The order of the low levels of Li₂⁴⁺ beside a charge −1/2 (equilateral triangle, R = 1.25 bohr)

Two electrons move in the continuum around fixed point charges: Li(1), Li(2) and X form an equilateral triangle of side R, where R = 1.25. In atomic units Ĥ = h₁ + h₂ + 1/r₁₂, with h = −∇²/2 − 3/r_Li(1) − 3/r_Li(2) + (1/2)/r_X. Energies omit the Coulomb energy among the centres, −2·(3/2)/1.25 + 9/1.25 = 4.8. The point group is C2v, with Li(1) at (0, 0.63, −0.08), Li(2) at (0, −0.63, −0.08) and X at (0, 0, 1.00). Levels are numbered 1¹A₁, 2¹A₁, … in each sector. How much of their order can be proved?

Bounds are rounded outwards (lower ones down, upper ones up). Gaps come from the printed numbers.

The states of h below −1.32 are counted by the eigenvalues above 1 of its Birman–Schwinger kernel. Expanding that in 1518 Sturmians, with a bound on the rest, shows that eigenvalue number 14 is at most 0.953, so there are only 13: 6×a₁ + 3×b₂ + 3×b₁ + a₂. Gaussian orbitals |i⟩ approximate those, and 3×a₁ + 2×b₂ + a₂ + b₁ more allow for correlation. Bounds on their residuals prove h ≥ Σ eᵢ|i⟩⟨i| − 1.32(1 − P), where P projects on all 20. These are the main ones used below, with their radius about the centre of |charge|, their mean inverse distance from each kind of centre (which shows where they sit) and their e:

orbital | √⟨r²⟩ | ⟨1/r_Li(1)⟩ | ⟨1/r_X⟩ | e
1a₁ | 0.761 | 1.90 | 0.83 | −6.964
1b₂ | 0.866 | 2.02 | 0.77 | −5.903
1b₁ | 1.34 | 0.87 | 0.67 | −2.893
2a₁ | 1.39 | 0.87 | 0.73 | −2.818
3a₁ | 1.9 | 0.72 | 0.59 | −2.360

Without repulsion a configuration has its bare energy, the sum of its e. A state with an electron outside P is only known to lie above −6.964 − 1.32 = −8.284, a ceiling on every bound from these orbitals. Bazley's projection restores part of the repulsion: by Cauchy–Schwarz, 1/r₁₂ is at least the operator that is (Q r₁₂ Q)⁻¹ on a set Q of configurations and 0 elsewhere, so that replacement lowers every level. Here Q holds all 400 products, and the true Ĥ in the same space gives upper bounds (13 s). Each gap is relative to the level's distance below the one-electron ion at −6.963.

level | leading configuration (uncertified) | its bare energy | lower | upper | gap
1¹A₁ | (1a₁)² 94% | −6.964 − 6.964 = −13.928 | −12.742 | −12.683 | 1.0%
1³B₂ | 1a₁ 1b₂ over 99% | −6.964 − 5.903 = −12.867 | −12.074 | −12.060 | 0.27%
1¹B₂ | 1a₁ 1b₂ 97% | −6.964 − 5.903 = −12.867 | −11.238 | −11.050 | 4.6%
2¹A₁ | (1b₂)² 92% | −5.903 − 5.903 = −11.806 | −10.532 | −10.387 | 4.2%
1³B₁ | 1a₁ 1b₁ 98% | −6.964 − 2.893 = −9.857 | −9.121 | −9.099 | 1.0%
1³A₁ | 1a₁ 2a₁ 97% | −6.964 − 2.818 = −9.782 | −9.056 | −9.034 | 1.1%
1¹B₁ | 1a₁ 1b₁ 95% | −6.964 − 2.893 = −9.857 | −9.033 | −8.986 | 2.3%
3¹A₁ | 1a₁ 2a₁ 94% | −6.964 − 2.818 = −9.782 | −8.971 | −8.924 | 2.4%
2³A₁ | 1a₁ 3a₁ 97% | −6.964 − 2.360 = −9.324 | −8.749 | −8.724 | 1.4%
4¹A₁ | 1a₁ 3a₁ 94% | −6.964 − 2.360 = −9.324 | −8.696 | −8.641 | 3.3%

The same calculation puts every other level at −8.444 or above, so exactly 6·1 + 4·3 = 18 states lie lower, counting each level's spin and spatial degeneracy. The proved order is 1¹A₁ < 1³B₂ < 1¹B₂ < 2¹A₁ < 1³B₁ < 1³A₁ < 1¹B₁ < 3¹A₁ < 2³A₁ < 4¹A₁. Repulsion puts 1³A₁ below 1¹B₁, although 1a₁ 2a₁ starts 0.075 above 1a₁ 1b₁.

Separate Temple–Lehmann bounds with correlated Gaussians narrow 1¹A₁ to [−12.6877309, −12.6877164], 1³B₂ to [−12.0616889, −12.0616680], 1¹B₂ to [−11.0692477, −11.0692295] and 2¹A₁ to [−10.402145, −10.402044].

Where one configuration makes up at least half of both a triplet and a singlet of the same symmetry, the best of these enclosures test Hund's rule. The means are those of the pure configuration in each spin:

configuration | levels | ⟨r₁₂⟩ | ⟨1/r₁₂⟩ | singlet − triplet | lower level
1a₁ 1b₂ | 1³B₂, 1¹B₂ | 1.36, 0.702 | 0.816, 1.94 | [0.9924203, 0.9924594] | triplet
1a₁ 1b₁ | 1³B₁, 1¹B₁ | 1.48, 1.35 | 0.789, 0.950 | [0.066, 0.135] | triplet
1a₁ 2a₁ | 1³A₁, 3¹A₁ | 1.50, 1.38 | 0.782, 0.939 | [0.063, 0.132] | triplet
1a₁ 3a₁ | 2³A₁, 4¹A₁ | 1.89, 1.85 | 0.625, 0.741 | [0.028, 0.108] | triplet